A wire network of seven cells at flux 1/12 per square

· · 1 2 ·
3 1 1 4 ·
5 1 6 4 7

Equal digits mark the unit squares of one cell, and thin wires follow the cells' outlines. With f = 1/12 flux quanta per square, bound the lowest eigenvalue λ of (−i d/ds − a)², where a is the vector potential along a wire and junctions are Kirchhoff. In a superconductor, λ sets the Little–Parks shift of Tc.

Bounds are rounded outwards (lower ones down, upper ones up). Percentages come from the printed bounds.

From the picture's lower left corner, the junctions are at A(3, 3), B(1, 2), C(3, 2), D(4, 2), E(0, 1), F(1, 1), G(3, 1), H(4, 1), I(1, 0), J(2, 0), K(3, 0), L(4, 0). A ring of length P whose flux is δ from an integer costs at least (2πδ/P)². Share out each wire's kinetic energy among rings:

cells enclosed | wires | P | flux | level | share | share×level ≥
3 | BE BF EF | 4 | 1/12 | π²/576 | 1/5 | 0.0034
5 | EF EI FI | 4 | 1/12 | π²/576 | 1/10 | 0.0017
6 | GJ GK JK | 4 | 1/12 | π²/576 | 1/10 | 0.0017
7 | HL HL′ | 4 | 1/12 | π²/576 | 3/5 | 0.0102
1, 4 | AB AC BF CD DH FI GJ GK HL IJ KL | 14 | 1/2 | π²/196 | 1/5 | 0.0100
3, 5 | BE BF EI FI | 6 | 1/6 | π²/324 | 3/10 | 0.0091
4, 6 | CD CG DH GJ HL JK KL | 8 | 1/4 | π²/256 | 1/10 | 0.0038
1, 2, 3 | AB AD BE CD CG EF FI GJ IJ | 14 | 1/2 | π²/196 | 1/5 | 0.0100
1, 3, 5 | AB AC BE CG EI GJ IJ | 12 | 1/2 | π²/144 | 1/10 | 0.0068
1, 4, 6 | AB AC BF CD DH FI HL IJ JK KL | 12 | 7/12 | 25π²/5184 | 1/10 | 0.0047
1, 5, 6 | AB AC BF CG EF EI GK IJ JK | 12 | 1/2 | π²/144 | 1/5 | 0.0137
2, 4, 7 | AC AD CG DH GK HL′ KL | 10 | 1/3 | π²/225 | 1/10 | 0.0043
2, 4, 6, 7 | AC AD CG DH GJ HL′ JK KL | 12 | 5/12 | 25π²/5184 | 3/10 | 0.0142

No wire's shares may exceed 1 in all, and each wire collects share×level from every ring through it. The phase θ is for later.

wire | cells beside it | ℓ | θ = 2πf∫x dy | share used | cost per probability
AB | 1 | 3 | −π/3 | 4/5 | 0.0100 + 0.0100 + 0.0068 + 0.0047 + 0.0137 = 0.0452
AC | 1, 2 | 1 | −π/2 | 1 | 0.0100 + 0.0068 + 0.0047 + 0.0137 + 0.0043 + 0.0142 = 0.0537
AD | 2 | 2 | −2π/3 | 3/5 | 0.0100 + 0.0043 + 0.0142 = 0.0285
BE | 3 | 2 | 0 | 4/5 | 0.0034 + 0.0091 + 0.0100 + 0.0068 = 0.0293
BF | 1, 3 | 1 | −π/6 | 1 | 0.0034 + 0.0100 + 0.0091 + 0.0047 + 0.0137 = 0.0409
CD | 2, 4 | 1 | 0 | 3/5 | 0.0100 + 0.0038 + 0.0100 + 0.0047 = 0.0285
CG | 1, 4 | 1 | −π/2 | 1 | 0.0038 + 0.0100 + 0.0068 + 0.0137 + 0.0043 + 0.0142 = 0.0528
DH | 4 | 1 | −2π/3 | 4/5 | 0.0100 + 0.0038 + 0.0047 + 0.0043 + 0.0142 = 0.0370
EF | 3, 5 | 1 | 0 | 7/10 | 0.0034 + 0.0017 + 0.0100 + 0.0137 = 0.0288
EI | 5 | 2 | 0 | 7/10 | 0.0017 + 0.0091 + 0.0068 + 0.0137 = 0.0313
FI | 1, 5 | 1 | −π/6 | 9/10 | 0.0017 + 0.0100 + 0.0091 + 0.0100 + 0.0047 = 0.0355
GJ | 1, 6 | 2 | −π/3 | 1 | 0.0017 + 0.0100 + 0.0038 + 0.0100 + 0.0068 + 0.0142 = 0.0465
GK | 4, 6 | 1 | −π/2 | 3/5 | 0.0017 + 0.0100 + 0.0137 + 0.0043 = 0.0297
HL | 4, 7 | 1 | −2π/3 | 1 | 0.0102 + 0.0100 + 0.0038 + 0.0047 = 0.0287
HL′ | 7 | 3 | −5π/6 | 1 | 0.0102 + 0.0043 + 0.0142 = 0.0287
IJ | 1 | 1 | 0 | 4/5 | 0.0100 + 0.0100 + 0.0068 + 0.0047 + 0.0137 = 0.0452
JK | 6 | 1 | 0 | 4/5 | 0.0017 + 0.0038 + 0.0047 + 0.0137 + 0.0142 = 0.0381
KL | 4 | 1 | 0 | 4/5 | 0.0100 + 0.0038 + 0.0047 + 0.0043 + 0.0142 = 0.0370

The cheapest wire bounds the whole, so λ ≥ 0.0285, set by AD and CD. From above, London's trial state has constant modulus. If its phase winds (1, 0, 0, 0, 0, 0, 0) times around the cells, its loop currents 2πj obey Kirchhoff's equations, with lengths as resistances and winding − flux as the source:

10j₁ − j₂ − j₃ − j₄ − j₅ − 2j₆ = 1 − 1/3
−j₁ + 4j₂ − j₄ = −1/12
−j₁ + 4j₃ − j₅ = −1/12
−j₁ − j₂ + 6j₄ − j₆ − j₇ = −1/6
−j₁ − j₃ + 4j₅ = −1/12
−2j₁ − j₄ + 4j₆ = −1/12
−j₄ + 4j₇ = −1/12

Thus j ≈ (0.062963, −0.010758, −0.006790, −0.022663, −0.006790, 0.004982, −0.026499), and Σj×(right side) ≈ 0.049574. Times 4π², over the total length 26, this gives λ ≤ 0.07528. The windings (0, 0, 0, 0, 0, 0, 0) give the next-lowest value, 0.08653.

Solving on each wire gives an exact count. The levels below k² number Σ⌊kℓ/π⌋ plus the negative pivots of the Hermitian matrix with diagonal Σ cot kℓ and off-diagonals −Σexp(iθ)/sin kℓ.

Here every kℓ is below π, so only the pivots count.

k | pivots, A to L | count
0.2589 | 6.55, 6.24, 8.88, 5.79, 6.61, 4.88, 6.65, 5.50, 2.91, 4.02, 4.03, 0.0028 | 0
0.259 | 6.55, 6.24, 8.88, 5.79, 6.61, 4.88, 6.65, 5.50, 2.91, 4.02, 4.03, −0.00056 | 1

The count gives 0.067029 ≤ λ ≤ 0.067081. The rings reach 42% of that upper bound, and London's exceeds it by 12%.

The three methods at this and other fields:

flux f | rings' bound, best shares | λ | London's bound | windings
1/16 | 0.0243 | 0.0468 to 0.0469 | 0.0487 | (0, 0, 0, 0, 0, 0, 0)
1/12 | 0.0301 | 0.067029 to 0.067081 | 0.0753 | (1, 0, 0, 0, 0, 0, 0)
1/8 | 0.0385 | 0.0727 to 0.0728 | 0.0766 | (1, 0, 0, 0, 0, 0, 0)
3/16 | 0.0505 | 0.120 to 0.121 | 0.148 | (1, 0, 0, 1, 0, 0, 0)
1/4 | 0.0649 | 0.160 to 0.161 | 0.176 | (1, 0, 0, 1, 0, 0, 0)
3/8 | 0.0654 | 0.246 to 0.247 | 0.304 | (2, 0, 0, 1, 0, 0, 0)
1/2 | 0.0817 | 0.291 to 0.292 | 0.443 | (2, 0, 0, 1, 1, 1, 0)